13 repelling beads joined by 18 springs

Classical beads a to m move in a plane. Each of the springs ab, am, bc, bm, cd, ch, cl, de, dh, dl, ef, eg, fg, hi, hl, ij, ik, jk has the energy r²/2, and each of the 78 pairs of beads adds −ln r, r being their distance. Springs can cross. Enclose the lowest energy E₀.

Bounds are rounded outwards (lower ones down, upper ones up), the best c down, and energies in other dimensions up. Unless stated otherwise, gaps come from the printed bounds.

For any w > 0, −ln r ≥ m(w) − wr²/2 with m = (1 + ln w)/2, and equality at w = 1/r². Giving each pair a weight w leaves Σ m(w) plus a quadratic form in the positions, with the matrix Ω = L − L(w), where L is the springs' graph Laplacian and L(w) that of the weights. So Ω ⪰ 0 proves E₀ ≥ Σ m(w).

Equal weights. The degrees are 2, 3, 4, 4, 3, 2, 2, 4, 3, 2, 2, 3, 2, and det(λ − L) = λ(λ − 3)³(λ³ − 9λ² + 20λ − 4)²(λ³ − 9λ² + 23λ − 13). Its lowest nonzero root, 0.22154, must cover the eigenvalue 13w of L(w), so w = 0.01704 (rounded down) and E₀ ≥ −119.82.

Paths. There are 18, 15, 21, 12, 12 pairs at graph distances D = 1, 2, 3, 4, 5. Try w = c/D². By Cauchy–Schwarz a pair's r² is at most D times the sum of r² along a shortest path, so it loads each spring there by c/D, shared equally among such paths. The loads, divided by c, are
bc de hi: 1 + 5/2 + 8/3 + 8/4 + 8/5 = 9.7667
cd ch dh: 1 + 2/2 + 5/3 + 4/4 + 4/5 = 5.4667
ab bm ef eg ij ik: 1 + 1/2 + 3/3 + 2/4 + 4/5 = 3.8
cl dl hl: 1 + 1/2 + 2/3 = 2.1667
am fg jk: 1
Loads up to 1 keep Ω ⪰ 0, so c ≈ 0.1024. The unrounded c gives m ≈ −0.6395, −1.3326, −1.7381, −2.0258, −2.2489 and E₀ ≥ −119.30. Testing Ω directly allows c = 0.1665, for −100.34.

Free weights. E is convex in the Gram matrix of the beads, so its minimum in 12 dimensions is easy to find, and its unrounded distances give the best w, here rounded down.
pairs | D | r | w | m | r in 2D
ab bm ef eg ij ik | 1 | 1.723 | 0.336 | −0.0453 | 1.72
am fg jk | 1 | 0.892 | 1.25 | 0.6116 | 0.89
bc de hi | 1 | 3.581 | 0.078 | −0.7755 | 3.58
cd ch dh | 1 | 2.199 | 0.206 | −0.2899 | 2.20
cl dl hl | 1 | 1.270 | 0.62 | 0.2610 | 1.27
ac cm df dg hj hk | 2 | 5.263 | 0.036 | −1.1621 | 5.26
bd bh ce ci di eh | 2 | 5.594 | 0.0319 | −1.2226 | 5.60
bl el il | 2 | 4.850 | 0.0425 | −1.0791 | 4.85
ad ah cf cg cj ck dj dk dm fh gh hm | 3 | 7.247 | 0.019 | −1.4817 | 7.18–7.32
al fl gl jl kl lm | 3 | 6.529 | 0.0234 | −1.3775 | 6.53
be bi ei | 3 | 8.401 | 0.0141 | −1.6308 | 8.40
ae ai bf bg bj bk ej ek em fi gi im | 4 | 9.887 | 0.0102 | −1.7927 | 9.70–10.08
af ag aj ak fj fk fm gj gk gm jm km | 5 | 11.301 | 0.00783 | −1.9249 | 10.84–11.73
Ω has the diagonal 0.265, 2.075, 2.678, 2.678, 2.075, 0.265, 0.265, 2.678, 2.075, 0.265, 0.265, 0.872, 0.265, and exact elimination finds only the positive pivots 0.265, 0.410, 0.987, 2.25, 1.73, 0.01, 0.01, 1.32, 1.61, 0.008, 0.002, 0.002. So E₀ ≥ −93.945. Weights of 14 digits (0.02 s) give −93.863, and with the best of 150 descents in 2D,
−93.863 ≤ E₀ ≤ −93.847.

Relative to the spring energy, which the virial theorem fixes at 39, the gap is 67% with equal weights, 65% with paths, 17% with the best c and 0.041% with free weights. The relaxed optimum spans 5 dimensions (numerically), with Σx² = 165, 165, 0.398, 0.398, 0.398 along its principal axes. The trial has Σx² = 166, 166. Of the gap, from unrounded values, under 0.1% is the quadratic form Ω, and the tangents lose over 99.9%, led by the rows of af (62.9%), ae (29.6%) and ad (7.0%). The best energies found in 1D (−80.667) and in 3D (−93.862) obey the same bound.